Searching for the best lower bound from a fixed number of operators: 9 electrons in 6 orbitals of the carbon dioxide anion with its O1–C–O3 angle at 140°

The carbon dioxide anion (CO₂⁻, SMILES O=[C][O-], with its heavy atoms numbered from the left), with its O1–C–O3 angle set to 140°. It lies in the yz plane. Bond lengths in Å: O1–C, C–O3 1.25. We keep 9 electrons in 6 delocalized ROHF/def2-SVP orbitals of the doublet, named by their main parts, and freeze the other 14. Filled in the mean field: 1 = π(O1–C) + π(C–O3), 2 = πx(O1–C) + πx(C–O3), 3 = π(O1–C) − π(C–O3), 4 = πx(O1–C) − πx(C–O3). Half filled: 5 = σ*(O1–C–O3). Empty: 6 = πx*(O1–C–O3).

Let a_p and b_p remove an up and a down electron from orbital p, and E_pq = a_p†a_q + b_p†b_q. Then H = Σ h_pq E_pq + ½ Σ (pq|rs) (E_pq E_rs − δ_qr E_ps) is defined by these rounded integrals, with h_pq = h_qp and (pq|rs) = (qp|rs) = (rs|pq). Any others are set to zero. That can drop small repulsion integrals, apart from their mean field, which we add to h. With that and the rounding, this H is only a model of the active space. Energies are in millihartree.
h11 = −3525, h22 = −3511, h33 = −3469, h44 = −3449, h55 = −3008, h66 = −3138, h15 = 74, h26 = −97
(11|11) = 449, (11|22) = 418, (11|33) = 458, (11|44) = 424, (11|55) = 411, (11|66) = 430, (22|22) = 446, (22|33) = 421, (22|44) = 448, (22|55) = 392, (22|66) = 460, (33|33) = 492, (33|44) = 451, (33|55) = 374, (33|66) = 408, (44|44) = 486, (44|55) = 362, (44|66) = 426, (55|55) = 510, (55|66) = 462, (66|66) = 539
(12|12) = 15, (13|13) = 208, (14|14) = 15, (15|15) = 77, (16|16) = 13, (23|23) = 14, (24|24) = 194, (25|25) = 14, (26|26) = 100, (34|34) = 19, (35|35) = 54, (36|36) = 8, (45|45) = 7, (46|46) = 97, (56|56) = 34
(11|15) = −18, (11|26) = 15, (22|15) = −10, (22|26) = 9, (33|15) = −59, (33|26) = 54, (44|15) = −47, (44|26) = 68, (55|15) = 73, (55|26) = −52, (66|15) = 36, (66|26) = −56
(12|16) = 2, (12|34) = 15, (12|56) = −13, (13|24) = 172, (13|35) = −97, (13|46) = 117, (14|23) = 14, (14|36) = 9, (14|45) = −6, (15|26) = −64, (16|25) = −11, (16|34) = 8, (16|56) = 12, (23|36) = 9, (23|45) = −6, (24|35) = −81, (24|46) = 130, (25|34) = −5, (25|56) = −14, (34|56) = −7, (35|46) = −60, (36|45) = −5

E₀ is the lowest energy of this finite-basis H for 9 electrons with total spin 1/2. ⟨H⟩ is linear in the moments γ_pq = ⟨E_pq⟩ and Γ(pq|rs) = ⟨E_pq E_rs⟩ − δ_qr γ_ps, the spin-free one- and two-electron reduced density matrices (RDMs). As H is real, we can take the state to be real, with γ_pq = γ_qp and Γ(pq|rs) = Γ(rs|pq) = Γ(qp|sr). Minimizing ⟨H⟩ over all values of the moments that meet a chosen set of necessary conditions is a semidefinite program, and gives a lower bound (the variational 2-RDM method, or bootstrap).

Our operators are the excitations E_pq, the triplet excitations M_pq = √6 b_p†a_q, the singlet pairs S_pq = b_q a_p + b_p a_q, the triplet pairs T_pq = √6 a_q a_p, the hole pairs S† and T†, and c_p = √2 a_p and c†. The square roots only clear fractions. Averaging a state over all directions of its spin leaves γ and Γ unchanged, so we always do so, for trial states too. Then γ and Γ determine the averages of our operators' products. Normal ordering gives
⟨E_pq†E_rs⟩ = δ_pr γ_qs + Γ(qp|rs)
⟨M_pq†M_rs⟩ = 3δ_pr γ_qs − Γ(qp|rs) − 2Γ(qs|rp)
⟨S_pq†S_rs⟩ = Γ(pr|qs) + Γ(ps|qr)

The N-representability conditions that we impose are:
- Sum rules, two for the number of electrons and one for the total spin: Σ γ_pp = 9, Σ_r Γ(pq|rr) = 8γ_pq and Σ Γ(pq|qp) = −24.
- Box bounds: 0 ≤ γ_pp ≤ 2, 0 ≤ Γ(pp|qq) ≤ 4, and any other γ is within ±1 and Γ within ±2.
- ⟨A†A⟩ ≥ 0 for each single operator A above.
- The square O†O has ⟨O†O⟩ ≥ 0 for every real combination O of the operators in a chosen basis, so that their moment matrix ⟨A†B⟩ is positive semidefinite. It has a block for each type of operator, and the constant 1 counts as type E. Complete blocks give the P (S, T), Q (S†, T†) and G (E, M) conditions.

This H is small enough to diagonalize, so we do that first. To make a trial state, we take the main kets of the exact lowest state, and optimize and round their amplitudes. This trial state, which we don't normalize, gives an upper bound. In its kets, pq creates the singlet pair a_p†b_q† + a_q†b_p†, pp creates a_p†b_p†, and a lone p creates a_p†.
ψ = 200|11 22 33 44 5⟩ − 18|11 22 33 66 5⟩ − 15|11 33 44 66 5⟩ − 13|11 22 46 55 3⟩ − 8|26 33 44 55 1⟩ + 7|11 25 33 44 6⟩ − 7|22 33 44 55 1⟩ + 4|11 24 55 66 3⟩ + 4|22 33 44 66 1⟩ − 4|22 33 55 66 1⟩ − 3|11 26 33 44 5⟩ + 3|12 33 44 55 6⟩
Its energy is U ≈ −16597.711, and its correlation energy, counted from its first ket, is 31. The orbitals hold 1.99, 1.98, 1.99, 1.97, 1.01 and 0.05 electrons, each rounded separately. By the gap we mean U minus the lower bound, and by a gain or loss a rise or fall of the lower bound. We also solve with complete blocks beforehand, and use that bound and E₀ to judge our progress and decide when to stop.

We start with the operators that come nearest to annihilating ψ, those whose ⟨A†A⟩ in ψ is under 0.7 times its average over all states with this number and spin:
Block E: all but the constant, E11, E22, E33, E44, E51, E52, E53, E54, E61, E62, E63, E64 and E65
Block M: all but M51, M52, M53, M54, M55, M61, M62, M63, M64 and M65
Block S: S16, S26, S36, S46, S55, S56, S66
Block S†: all but S56† and S66†
Block T: T16, T26, T36, T46, T56
Block T†: all but T56†
Block c: c5, c6
Block c†: all but c5† and c6†
The bound is then −17667.

We may add 9 operators, and want the smallest gap. We first choose them greedily. At each step we look for single operators or small groups that would rule out the current minimizer, and shortlist them, mainly by cheap estimates that use ψ. We try each candidate by solving again, and keep the one that raises the bound most per operator. Those that we show or work through are picked afterwards: the winner, and a sample that favours large gains and violations. Choices are made before rounding, and ties or very near ties are broken arbitrarily. Gains, losses and computed bounds follow from the rounded gaps, so a very small gain or loss shows as zero. Moments, matrix entries, weights and other diagnostics are each rounded from unrounded values, so they can disagree in the last digits, or show as zero when small. Numbers are computed in floating point unless they are called proved. Proved bounds are rounded outwards, and the windows between them come from the printed numbers, as do percentages. By the minimizer we mean the optimal moments, taken near their analytic centre if they aren't unique.

The dual solution is a certificate: it writes ⟨H⟩ as the bound plus nonnegative terms, such as weighted squares. A term's slack is its value in ψ, so the slacks add up to the gap and show where the bound, or ψ, falls short. In a tight certificate, an operator's square can therefore have a large weight only if the operator nearly annihilates ψ. A certificate's split into squares isn't unique, so squares that we quote in different places can come from different splits. In tables, O combines the new operators, and perhaps some already in the basis, so that its square has a negative average at the minimizer.

Step 1. The gap is 1069. We try 28 candidates, and show 8.
Terms with most slack, taking at most one from each block: 128(2 − Γ(15|26)) has 244; 120(2 − Γ(35|46)) has 225.
The off-diagonal moments that lower the minimizer's energy most, relative to ψ, are Γ(15|26) = 2 (0.09 in ψ; coefficient −128 in ⟨H⟩, counting every term with this moment), Γ(35|46) = 2 (0.12 in ψ; coefficient −120 in ⟨H⟩) and Γ(26|26) = −2 (−0.15 in ψ; coefficient 100 in ⟨H⟩).
add | O | ⟨O†O⟩ | in ψ | gain
E51 | E26 − 0.8 E51 | −2.6 | 0.51 | 240
E62 | E15 − 0.6 E62 | −1.7 | 0.60 | 414
M52 | M16 + 0.8 M52 | −7.7 | 1.6 | 239
M53 | M46 + 0.8 M53 | −7.7 | 1.9 | 29
M61 | M16 − M25 − M61 | −18 | 5.6 | 232
S12 | S56 − 0.8 S12 | −5.1 | 1.2 | 86
S44 | S66 + 0.6 S44 | −3.4 | 1.1 | 174
S66† | S15† + S33† + S66† | −12 | 3.8 | 463
We keep S66†, which puts a singlet pair into πx*(O1–C–O3). To see why S44† and S66† go together, note that S44†|11 22 33 66 5⟩ = S66†|11 22 33 44 5⟩. These kets have amplitudes −18 and 200 in ψ, so they cancel in S44† + 0.09 S66†. Its square averages to 0.0021 in ψ, against 0.033 for S44† alone. The new certificate has S66† in the square of S22† + 0.97 S44† + 0.24 S15† + 0.21 S66† + …, with weight 121, and its cross terms with S66† supply all of the coefficient 100 of Γ(26|26) in ⟨H⟩.

Step 2. The gap is 606. We try 25 candidates, and show 9.
(a) The minimizer has Γ(15|26) = 2 (0.09 in ψ; coefficient −128 in ⟨H⟩), Γ(16|25) = 2 (−0.02 in ψ; coefficient −22 in ⟨H⟩), γ22 = 1.98, γ66 = 0.02, Γ(11|66) = 0.04, Γ(16|61) = −0.02, Γ(22|55) = 2.01 and Γ(25|52) = −1.01. For O = M16 + 0.8 M52,
⟨O†O⟩ = [3γ66 − 2Γ(11|66) − Γ(16|61)] + 0.64[3γ22 − 2Γ(22|55) − Γ(25|52)] − 1.6[2Γ(15|26) + Γ(16|25)] = 0.00 + 1.88 − 9.60 = −7.72, against 1.6 in ψ.
Adding M52 would constrain Γ(15|26), Γ(25|56) and Γ(16|25), whose box-bound terms have slack 244 + 54 + 45 = 343. It gains 237.
(b) The minimizer has Γ(11|22) = 3.96, Γ(12|21) = −1.98, Γ(55|66) = 0.04 and Γ(56|65) = −0.02. For O = S56 − 0.8 S12,
⟨O†O⟩ = [Γ(55|66) + Γ(56|65)] + 0.64[Γ(11|22) + Γ(12|21)] − 1.6[Γ(15|26) + Γ(16|25)] = 0.02 + 1.27 − 6.40 = −5.11, against 1.2 in ψ.
Adding S12 would constrain Γ(15|26) and Γ(16|25), whose box-bound terms have slack 244 + 45 = 289. It gains 83.
Gains from other candidates: E51 → 233; E53 → 215; E63 → 18; M51 → 63; M54 → 137; M55 → 51; S56† → 181.
We keep M52. The new certificate has M52 in the square of M16 + 0.44 M56 + 0.31 M52 + 0.13 M25 + …, with weight 105, and its cross terms with M52 supply all of the coefficient −128 of Γ(15|26) in ⟨H⟩.

Steps 3 to 9, showing only what we keep:
step | gap | add | O | ⟨O†O⟩ | in ψ | gain
3 | 369 | E53 | E46 − 0.8 E53 | −2.5 | 0.46 | 205
4 | 164.0 | T56† | T12† − 0.7 T56† | −3.2 | 1.3 | 112.2
5 | 51.8 | S56† | S34† − 0.6 S56† | −0.77 | 0.28 | 37.0
6 | 14.75 | E64 | E46 − 0.2 E53 + 0.1 E64 | −0.022 | 0.0087 | 2.79
7 | 11.96 | E62 | E15 − 0.7 E26 − 0.2 E62 | −0.037 | 0.032 | 3.85
8 | 8.11 | E51 | E26 − 0.2 E51 + 0.1 E62 | −0.019 | 0.018 | 3.25
9 | 4.86 | E33 | E26 − 0.5 E55 + 0.3 E33 − 0.1 E51 + 0.1 E62 | −0.016 | 0.0048 | 0.64

With 9 operators added, the bound is −16601.93 and the gap is 4.22.

Later choices can make earlier ones redundant, so we next try swaps. We take out each of the added operators in turn, try up to 20 likely others in its place, and list the best of them. For up to seven rounds we make the best swap, unless it gains very little. After the first round, a table may show only the best swap and a random sample of the others.

Swap 1. The gap is 4.22.
Terms with most slack: the square of S25† + 0.38 S12† + 0.34 S16† + 0.23 S34† + … with weight 69 has 0.7; the square of S66 + 0.9 S55 − 0.41 S26 with weight 7.0 has 0.7; the square of M12 + 0.67 M25 + 0.29 M34 + 0.26 M21 + … with weight 40 has 0.6.
Off the diagonal, the energy is lowered most by Γ(24|46) = 0.037 (0.050 in ψ; coefficient 260 in ⟨H⟩), Γ(26|26) = −0.170 (−0.145 in ψ; coefficient 100 in ⟨H⟩), γ26 = −0.040 (−0.052 in ψ; coefficient −194 in ⟨H⟩) and Γ(25|56) = 0.14 (0.08 in ψ; coefficient −28 in ⟨H⟩).
take out | gap without it | put in | gap then
E33 | 4.86 | E11 | 4.27
E51 | 7.42 | E65 | 6.62
E53 | 7.00 | E65 | 6.39
E62 | 10.43 | S22 | 10.03
E64 | 10.80 | E65 | 10.02
M52 | 4.26 | E65 | 3.51
S56† | 24.15 | E65 | 15.84
S66† | 113.3 | E61 | 43.8
T56† | 10.76 | E65 | 9.10
Without M52, the minimizer has Γ(16|56) = −0.07 (−0.02 in ψ; coefficient 24 in ⟨H⟩) and Γ(25|56) = 0.14 (0.08 in ψ; coefficient −28 in ⟨H⟩). For A = E16, B = E25 and C = E65,
⟨A†A⟩ = γ66 + Γ(16|61) = 0.002
⟨A†B⟩ = Γ(16|52) = 0.000, ⟨B†B⟩ = γ55 + Γ(25|52) = 0.029
⟨A†C⟩ = Γ(16|56) = −0.070, ⟨B†C⟩ = Γ(25|56) = 0.140, ⟨C†C⟩ = γ55 + Γ(56|65) = 0.97
So O = A − 0.6B + 0.2C has ⟨O†O⟩ = −0.010, against 0.023 in ψ.
We swap M52 for E65.

Swap 2. The gap is 3.51.
Slack in each block or other part of the certificate, leaving out any that rounds to zero: single operators 0.17, E 1.17, M 0.61, S 0.43, S† 0.84, T† 0.29.
take out | gap without it | put in | gap then
E33 | 4.36 | E11 | 3.57
E51 | 6.62 | M64 | 6.22
E53 | 6.45 | E44 | 6.21
E62 | 10.21 | S22 | 9.90
E64 | 10.06 | M62 | 9.70
E65 | 4.26 | E52 | 3.87
S56† | 23.86 | M52 | 15.84
S66† | 65.6 | M61 | 40.2
T56† | 9.31 | E52 | 8.48
These swaps would gain very little, if anything, so we stop.

A greedy search favours the blocks that it has already opened. So for each block that lacks more than 6 operators at the start, we also try filling it first, and using the others only once it stops gaining. In both stages we undo any last steps that gain little per operator. These are the operators picked, with the gap after each:
Block E first: E62 → 655; E64 → 269.6; E61 → 157.9; E65 → 99.2; E63 → 66.0; E53 → 52.1; E51 → 40.4; E44 → 36.0; E52 → 32.5.
Block M first: M62 → 815; M52 → 587; M64 → 387; M54 → 246.2; M61 → 160.7; M63 → 130.9; M65 → 116.9; M53 → 101.2; M51 → 92.0.
Block S first: S22 → 890; S44 → 716; S12 → 632; S25 → 579; S15 → 531; S34 → 492; S11 → 466; S33 → 450; T56† → 96.0.
Block T first: T25 → 1023; S66† → 564; E51 → 337; E53 → 131.4; S56† → 34.7; T56† → 14.24; E64 → 10.51; E62 → 4.91; E33 → 4.26.
We also try a beam search, with a tighter shortlist. It extends each basis by only its most promising candidates, and keeps the best four such bases of each size, counting those with equal gaps as one. It picks these, with the gap after each: E62 → 655; E64 → 269.6; S56† → 138.4; S66† → 40.7; T56† → 10.46; E51 → 7.96; E53 → 4.91; E33 → 4.26; E65 → 3.51.

We can also work downwards, by completing blocks and then repeatedly dropping the new operators that the certificate needs least, until few enough are left:
blocks completed | new operators | gap with them all | left after pruning | gap
all | 57 | 2.119 | E33, E51, E53, E62, E64, E65, S56†, S66†, T56† | 3.51
We also try completing block E, block M, block S or block T, but even that doesn't beat the greedy choice, so we don't prune them.

The best choice that we kept is E33, E51, E53, E62, E64, E65, S56†, S66† and T56†, with a gap of 3.51 against the greedy 4.22. It has 8 operators in common with the greedy choice.

Completing every block, which gives all of P, Q and G, would leave a gap of 2.119. Adding the T1 and T2 conditions as well, ⟨O†O + OO†⟩ ≥ 0 for every cubic O, would leave 0.328.

The sum-of-squares certificate for the conditions that we chose, rounded to rational numbers and verified in exact arithmetic, proves E₀ ≥ −16601.23. These are some of its main squares:
weight | operator | slack
197 | E26 − 0.72 E15 − 0.17 E66 + 0.12 E62 + … | 0.24
178 | S34† + 0.49 S12† + 0.19 S16† − 0.19 S25† + … | 0.02
162 | E46 − 0.71 E35 + 0.33 E13 + 0.23 E31 + … | 0.07
144 | T34† + 0.51 T12† + 0.19 T25† + 0.17 T16† + … | 0.01
109 | S44† + 0.47 S26† + 0.43 S22† + 0.12 S66† + … | 0.10
69 | S22† + 0.23 S15† + 0.2 S11† − 0.14 S26† + … | 0.14
Note that E26|11 33 44 66 5⟩ = E62|11 22 33 44 5⟩. These kets have amplitudes −15 and 200 in ψ, so they cancel in E26 + 0.075 E62. Its square averages to 0.014 in ψ, against 0.024 for E26 alone.
Since S34† puts an electron into the nearly full π(O1–C) − π(C–O3), it nearly annihilates ψ, and its square averages to only 0.0045 there.
Since E46 puts an electron into the nearly full orbital 4, it nearly annihilates ψ, and its square averages to only 0.034 there.

With the trial state, we have proved −16601.23 ≤ E₀ ≤ −16597.71, a window of 3.52, or 11% of ψ's correlation energy. Our earlier diagonalization gave E₀ ≈ −16597.95, so the lower bound is off by 3.28 and the upper by 0.24.